Four-photon Rabi model with a Kerr term: can a converged truncation be trusted?

A doublet (σz = ±1, σ₊ = σ₋† = |↑⟩⟨↓|) couples to an untruncated oscillator a. In units of a's quantum,
H = a†a + 2.5σz + 0.025a†²a² + 0.01(a⁴ + a†⁴)(σ₊ + σ₋).
Among the states that H connects to |2,↓⟩ (two quanta), the lowest level seems to settle when a few are kept. Is that plateau the sector's ground energy?

Bounds are rounded outwards (lower ones down, upper ones up). Gaps and percentages come from the printed numbers, and the percentage for the plateau is rounded up.

a⁴σ₊ annihilates |2,↓⟩, and a†⁴σ₊ and a†⁴σ₋ alternately generate |2,↓⟩, |6,↑⟩, |10,↓⟩, |14,↑⟩, |18,↓⟩, …. In this chain d(n) = ⟨n|H|n⟩ and β(n) = ⟨n−1|H|n⟩², counting sites from 0.
|8j+2,↓⟩: d(2j) = (8j+2) − 2.5 + 0.025(8j+2)(8j+1) = 1.6j² + 8.6j − 0.45, β(2j) = 0.0001(8j+2)(8j+1)(8j)(8j−1).
|8j+6,↑⟩: d(2j+1) = (8j+6) + 2.5 + 0.025(8j+6)(8j+5) = 1.6j² + 10.2j + 9.25, β(2j+1) = 0.0001(8j+6)(8j+5)(8j+4)(8j+3).
Thus d = −0.45, 9.25, 9.75, 21.05, 23.15, 36.05, 39.75, 54.25, … and β = 0, 0.036, 0.504, 2.4024, 7.344, 17.556, 35.88, 65.772, ….

Cut after sites 1, 2, 3, 4, 6 and 8, the chain gives the upper bounds −0.45370992, −0.45372889, −0.45372910, −0.45372910, −0.45372910 and −0.45372910.

Further along, a flat wave of alternating sign has about this energy:
n | (d(n) + d(n+1))/2 | β(n+1) | β(n+2) | mean d minus both √β
2 | 15.4 | 2.4024 | 7.344 | 11.1
4 | 29.6 | 17.556 | 35.88 | 19.4
10 | 91.4 | 391.644 | 552.72 | 48.1
20 | 258.4 | 5096.532 | 6132.456 | 109
40 | 832.4 | 73218.948 | 80604.888 | 278
100 | 4474.4 | 2677117.716 | 2784593.064 | 1170
200 | 16944.4 | 41889243.396 | 42728577.624 | 3936
400 | 65884.4 | 662763318.756 | 669397122.744 | 14268

For any weight q > 0, a link can lower the energy by at most qψ(n)² + (β/q)ψ(n−1)², by a completed square. So H ≥ diag R, with R(n) = d(n) − q(n) − β(n+1)/q(n+1) and q(0) = 0. The weights q(2j) = 0.02(8j+2)(8j+1) and q(2j+1) = 0.02(8j+6)(8j+5) give, for n ≥ 1,
R(2j) = 1.6j² + 8.6j − 0.45 − 0.02(8j+2)(8j+1) − 0.005(8j+4)(8j+3) = 7.84j − 0.55,
R(2j+1) = 1.6j² + 10.2j + 9.25 − 0.02(8j+6)(8j+5) − 0.005(8j+8)(8j+7) = 7.84j + 8.37.
So the lowest energy is E ≥ R(0) = −0.51.

Now keep up to 4 sites exact. Beyond site 3, R(n) ≥ R(4) = 15.13 ≥ x = −0.45374, so there the pivots of H − x, eliminated inwards by p(n) = d(n) − x − β(n+1)/p(n+1), are at least q(n). From q(4) = 6.12, rounding down:
p(3): 21.50374 − 7.344/6.12 → 20.30374
p(2): 10.20374 − 2.4024/20.30374 → 10.08541
p(1): 9.70374 − 0.504/10.08541 → 9.65376
p(0): 0.00374 − 0.036/9.65376 → 0.00001
All are positive, so E ≥ −0.45374. Each row below is a separate certificate, whose pivots keep more digits than the worked ones. With S = d(0) − E ≈ 0.00373:
last site kept | lower (pivots) | upper (chain cut there) | gap/S | time
1 | −0.45383 | −0.45370 | 0.035 | 4 ms
2 | −0.4537303 | −0.4537288 | 4.0e-4 | 3 ms
3 | −0.453729119 | −0.453729105 | 3.8e-6 | 3 ms

So the plateau is the lowest level, to within 0.0006% of S. The last trial state peaks on site 0, |2,↓⟩, with ⟨a†a⟩ ≈ 2.00 and ⟨σz⟩ ≈ −0.999 (uncertified). The first bound is short by 1509% of S.